Three qubits on a triangle with XY exchange, and two modes with anisotropic and transverse coupling

With Pauli matrices X, Y, Z and untruncated oscillators a and b, in units of a's quantum,
H = X₁X₂ + Y₁Y₂ + X₁X₃ + Y₁Y₃ + X₂X₃ + Y₂Y₃ + a†a + 2b†b + [(0.6(X₁ + X₂ + X₃) − 0.3i(Y₁ + Y₂ + Y₃))a† + h.c.] + 0.3(X₁ − X₃)(b + b†).
Bound the ground energy E from below, by sums of squares and by constraints on the ground state's moments.

Bounds are rounded outwards (lower ones down, upper ones up). Gaps and percentages come from the printed numbers, unless stated otherwise.

H is real and commutes with Z₁Z₂Z₃(−1)^(a†a + b†b) and the relabelling (3 → 1, 1 → 3, b → −b). A Ritz state with up to 8 quanta gives E ≤ −2.66026767, which is S ≈ 0.660 below the uncoupled level at −2.000. Dropping the squares A†A with A = 0.6(X₁ + X₂ + X₃) − 0.3i(Y₁ + Y₂ + Y₃) + a and 2A†A with A = 0.15(X₁ − X₃) + b leaves −1.44 − 0.36(Z₁ + Z₂ + Z₃) + 0.28(X₁X₂ + X₂X₃) + 0.82(Y₁Y₂ + Y₁Y₃ + Y₂Y₃) + 0.37X₁X₃, so E ≥ −2.9900, a gap of 0.50 S.

Any other squares A†A may be dropped too, if what remains acts on the qubits alone. Letting A combine a, a†, b, b† and qubit operators of the same symmetry gives −2.7395, closing 76% of that gap. Further terms in A, the best pair first, with the runners-up in brackets:
Z₁Z₂Z₃a and Z₁Z₂Z₃a†: −2.6905, 91% closed (in their place, the pair with Y₁Z₂Y₃a would reach about −2.7153 and that with Z₂a −2.7166).
Z₂a and Z₂a†: −2.6772, 95% closed (in their place, the pair with Z₁Z₃a would reach about −2.6772 and that with Y₁Y₃a −2.6815).
(Z₁a + Z₃a) and (Z₁a† + Z₃a†): −2.6710, 97% closed (in their place, the pair with (Z₁Z₂a + Z₂Z₃a) would reach about −2.6714 and that with (Z₁a − Z₃a) −2.6718).
Y₁Y₃b and Y₁Y₃b†: −2.6679, 98% closed (in their place, the pair with Z₁Z₃b would reach about −2.6681 and that with (Z₁a − Z₃a) −2.6692).
(X₁X₂Z₃b − Z₁X₂X₃b) and (X₁X₂Z₃b† − Z₁X₂X₃b†): −2.6653, 98% closed (in their place, the pair with (Y₁Y₂b − Y₂Y₃b) would reach about −2.6654 and that with (i(X₁Y₂Z₃b − Z₁Y₂X₃b)) −2.6655).

Pruned and rounded, such a certificate is H = R + Σ Qᵢⱼvᵢ†vⱼ, with Q positive semidefinite and given by its lower triangle:
v = (i(Y₁ + Y₃), X₂, iY₂, i(Y₁Z₂Z₃ + Z₁Z₂Y₃), iZ₁Y₂Z₃, a, a†, Z₁Z₂Z₃a, Z₁Z₂Z₃a†),
Q = [0.191; 0.004, 0.024; 0.19, 0.01, 0.193; 0.074, −0.017, 0.075, 0.438; 0.069, −0.023, 0.068, 0.423, 0.412; −0.217, 0.004, −0.215, −0.025, −0.024, 0.264; 0.083, 0.013, 0.085, −0.025, −0.028, −0.098, 0.049; 0.039, −0.018, 0.041, 0.529, 0.511, 0.033, −0.053, 0.656; −0.039, −0.014, −0.041, 0.071, 0.072, 0.053, −0.033, 0.098, 0.031].
v = (X₁ − X₃, b),
Q = [0.046; 0.3, 2].
Expanding reproduces H's terms with oscillators, for example:
X₁a: 0.529 + 0.071 = 0.6
iY₁a: 0.217 + 0.083 = 0.3
X₂a: 0.004 + 0.013 + 0.511 + 0.072 = 0.6
iY₂a: 0.215 + 0.085 = 0.3
X₁b: 0.3
a†a: 0.264 + 0.049 + 0.656 + 0.031 = 1
b†b: 2
X₁Z₂Z₃a: 0.039 − 0.039 = 0
iY₁Z₂Z₃a: 0.025 − 0.025 = 0
Z₁X₂Z₃a: 0.041 − 0.041 = 0
What remains is R = −2.059 + 0.02Z₂ + 0.154(X₁X₂ + X₂X₃) + 0.62(Y₁Y₂ + Y₂Y₃) − 0.148(Z₁Z₂ + Z₂Z₃) + 0.216X₁X₃ + 0.618Y₁Y₃ − 0.136Z₁Z₃ + 0.034(Y₁Y₂Z₃ + Z₁Y₂Y₃) + 0.02Z₁Z₂Z₃, whose lowest eigenvalue gives E ≥ −2.761. This short version closes 69% of the first gap.

Allowing every A that is linear in the oscillators is the same as minimizing ⟨H⟩ over moments of degree 2 with all ⟨A†A⟩ ≥ 0, and gives −2.6632. An eigenstate also has ⟨[H, O]⟩ = 0, which that optimum violates. Of the most violated cases, these four gain most, with shares from unrounded bounds:
[H, X₁X₂X₃a] = −0.6(X₁X₂ + X₁X₃ + X₂X₃) − 0.3(X₁X₂Z₃ + X₁Z₂X₃ + Z₁X₂X₃) − X₁X₂X₃a + 0.6(X₁X₂Z₃a² − X₁X₂Z₃a†a + X₁Z₂X₃a² − X₁Z₂X₃a†a + Z₁X₂X₃a² − Z₁X₂X₃a†a) has the mean −0.031. Imposed alone, it closes 14% of what is left.
[H, X₂a] = −0.6 − 0.3Z₂ − 0.6(X₁X₂ + X₂X₃) + 0.3i(Y₁X₂ + X₂Y₃) − X₂a − 2i(Y₁Z₂a + Z₂Y₃a) + 0.6(Z₂a² − Z₂a†a) has the mean 0.031. Imposed alone, it closes 14% of what is left.
[H, Z₁X₂Z₃a] = −0.6Z₁Z₃ + 0.3(X₁X₂Z₃ + Z₁X₂X₃ − Z₁Z₂Z₃) − 0.6i(Y₁X₂Z₃ + Z₁X₂Y₃) − 2i(Y₁Z₃a + Z₁Y₃a) − Z₁X₂Z₃a − 0.6(X₁X₂Z₃a² − X₁X₂Z₃a†a + Z₁X₂X₃a² − Z₁X₂X₃a†a − Z₁Z₂Z₃a² + Z₁Z₂Z₃a†a) − 1.2i(Y₁X₂Z₃a² + Y₁X₂Z₃a†a + Z₁X₂Y₃a² + Z₁X₂Y₃a†a) − 0.6i(Y₁X₂Z₃ab + Y₁X₂Z₃b†a − Z₁X₂Y₃ab − Z₁X₂Y₃b†a) has the mean −0.028. Imposed alone, it closes 9.9% of what is left.
[H, Y₁X₂Y₃a] = 0.3i(Y₁X₂ + X₂Y₃) − 0.6Y₁Y₃ + 0.6i(Y₁X₂Z₃ + Z₁X₂Y₃) − 0.3Y₁Z₂Y₃ − 2i(Y₁Z₂a − Y₁Z₃a − Z₁Y₃a + Z₂Y₃a) − Y₁X₂Y₃a + 1.2i(Y₁X₂Z₃a² + Y₁X₂Z₃a†a + Z₁X₂Y₃a² + Z₁X₂Y₃a†a) + 0.6(Y₁Z₂Y₃a² − Y₁Z₂Y₃a†a) − 0.6i(Y₁X₂Z₃ab + Y₁X₂Z₃b†a − Z₁X₂Y₃ab − Z₁X₂Y₃b†a) has the mean −0.028. Imposed alone, it closes 9.6% of what is left.
A ground state has ⟨O†[H, O]⟩ ≥ 0 as well, since O cannot lower its energy. The cases that limit the fourth moments are
O = a²: ⟨1.2(X₁a†²a + X₂a†²a + X₃a†²a) − 0.6i(Y₁a†²a + Y₂a†²a + Y₃a†²a) + 2a†²a²⟩ ≤ 0.
O = ab: ⟨0.3(X₁a†b†a − X₃a†b†a) + 0.6(X₁a†b†b + X₂a†b†b + X₃a†b†b) − 0.3i(Y₁a†b†b + Y₂a†b†b + Y₃a†b†b) + 3a†b†ab⟩ ≤ 0.
O = b²: ⟨0.6(X₁b†²b − X₃b†²b) + 4b†²b²⟩ ≤ 0.

In the table O runs over the products whose commutator fits the degree, and ⟨Oᵢ†[H, Oⱼ]⟩ is a positive matrix.
constraints | moments | lower bound | gap/S | time
degree 2: squares | 137 | −2.6632 | 0.0044 | 50 ms
and [H, O] | 137 | −2.6624 | 0.0032 | 60 ms
and O†[H, O] | 137 | −2.6622 | 0.0029 | 0.2 s
degree 4: squares alone | 595 | −2.6632 | 0.0044 | 2 s
and O†[H, O] for O = a², ab, b² | 595 | −2.660284 | 2.5e-5 | 2 s
and [H, O] | 595 | −2.6602772 | 1.4e-5 | 2 s
and O†[H, O] | 595 | −2.66026772* | 7.6e-8 | 20 s
*Proved, but the solver was too inaccurate to tell whether these constraints give more.
Squares of degree 4 alone gain nothing, as their quartic terms cannot cancel. The solver's residuals are bounded with the ground state's ‖aᵏψ‖ ≤ 2.7ᵏ and ‖bᵏψ‖ ≤ 0.3ᵏ, which follow from taking those powers for O. Maximizing ⟨H⟩ under the last row's constraints gives E ≤ −2.6602646 with no trial state.

With ⟨H⟩ held below the Ritz bound, the sixth row encloses these moments of the equal mixture of ground states:
moment | first row's optimum (uncertified) | proved
⟨X₁X₂⟩ | −0.003 | [−0.0030, −0.0027]
⟨Y₁Y₂⟩ | −0.017 | [−0.0174, −0.0171]
⟨X₁X₃⟩ | −0.993 | [−0.9932, −0.9928]
⟨Y₁Y₃⟩ | −0.936 | [−0.9357, −0.9353]
⟨X₁a⟩ | −0.002 | [−0.0021, −0.0019]
⟨iY₁a⟩ | 0.004 | [0.0040, 0.0041]
⟨X₂a⟩ | −0.552 | [−0.5365, −0.5362]
⟨iY₂a⟩ | −0.356 | [−0.3586, −0.3584]
⟨X₁b⟩ | −0.178 | [−0.1780, −0.1779]